Two coupled potential curves

(a) A particle on the line with two internal states has H = −d²/dx² + [[V₁, C], [C, V₂]] (ħ²/2m = 1), with V₁ = x², V₂ = 4x² + 1 and C = x. Enclose its lowest energy E₀.
(b) As in (a), with V₂ = 4x² + 2.

Bounds are rounded outwards (lower ones down, upper ones up). Gaps and percentages come from the rounded numbers as printed.

(a) Each channel obeys −d²/dx² ≥ W′ − W² with a W of its own. So with Uᵢ = Vᵢ + Wᵢ′ − Wᵢ², H ≥ E if U₁ > E and (U₁ − E)(U₂ − E) ≥ C² everywhere.

Take W₁ = W₂ = 5x/6, and E = 3/4. Then
  U₁ − E = 11x²/36 + 1/12
  U₂ − E = 119x²/36 + 13/12
  (U₁ − E)(U₂ − E) − C² = 1309x⁴/1296 − 85x²/216 + 13/144 = (1309/1296)(x² − 15/77)² + 4/77
so E₀ ≥ 3/4 = 0.75.

Upper bound. Put exp(−a(x − bᵢ)²/2) in channel i, with overlap exp(−a(b₁ − b₂)²/4). For a = 1, b₁ = 0 and b₂ = 1, the channels' energies are 1/2 + 1/2 = 1 and 1/2 + 2 + 5 = 15/2, and their coupling is e^(−1/4)/2. So E₀ ≤ 17/4 − √((13/4)² + e^(−1/2)/4) < 0.977.

So 0.750 ≤ E₀ ≤ 0.977, a gap of 25% of the height above the lower adiabatic curve's minimum (0.924). Numerically (uncertified) E₀ ≈ 0.9241. On the same scale the lower bound misses it by 19%, and the upper by 5.7%.

(b) Take W₁ = W₂ = 7x/8, and E = 5/6. Then
  U₁ − E = 15x²/64 + 1/24
  U₂ − E = 207x²/64 + 49/24
  (U₁ − E)(U₂ − E) − C² = 3105x⁴/4096 − 99x²/256 + 49/576 = (3105/4096)(x² − 88/345)² + 37/1035
so E₀ ≥ 5/6 > 0.833.

For a = 1, b₁ = 0 and b₂ = 1, the channels' energies are 1/2 + 1/2 = 1 and 1/2 + 2 + 6 = 17/2, and their coupling is e^(−1/4)/2. So E₀ ≤ 19/4 − √((15/4)² + e^(−1/2)/4) < 0.980.

So 0.833 ≤ E₀ ≤ 0.980, a gap of 16% of the height above the lower adiabatic curve's minimum (0.934). Numerically (uncertified) E₀ ≈ 0.9344. On the same scale the lower bound misses it by 11%, and the upper by 4.9%.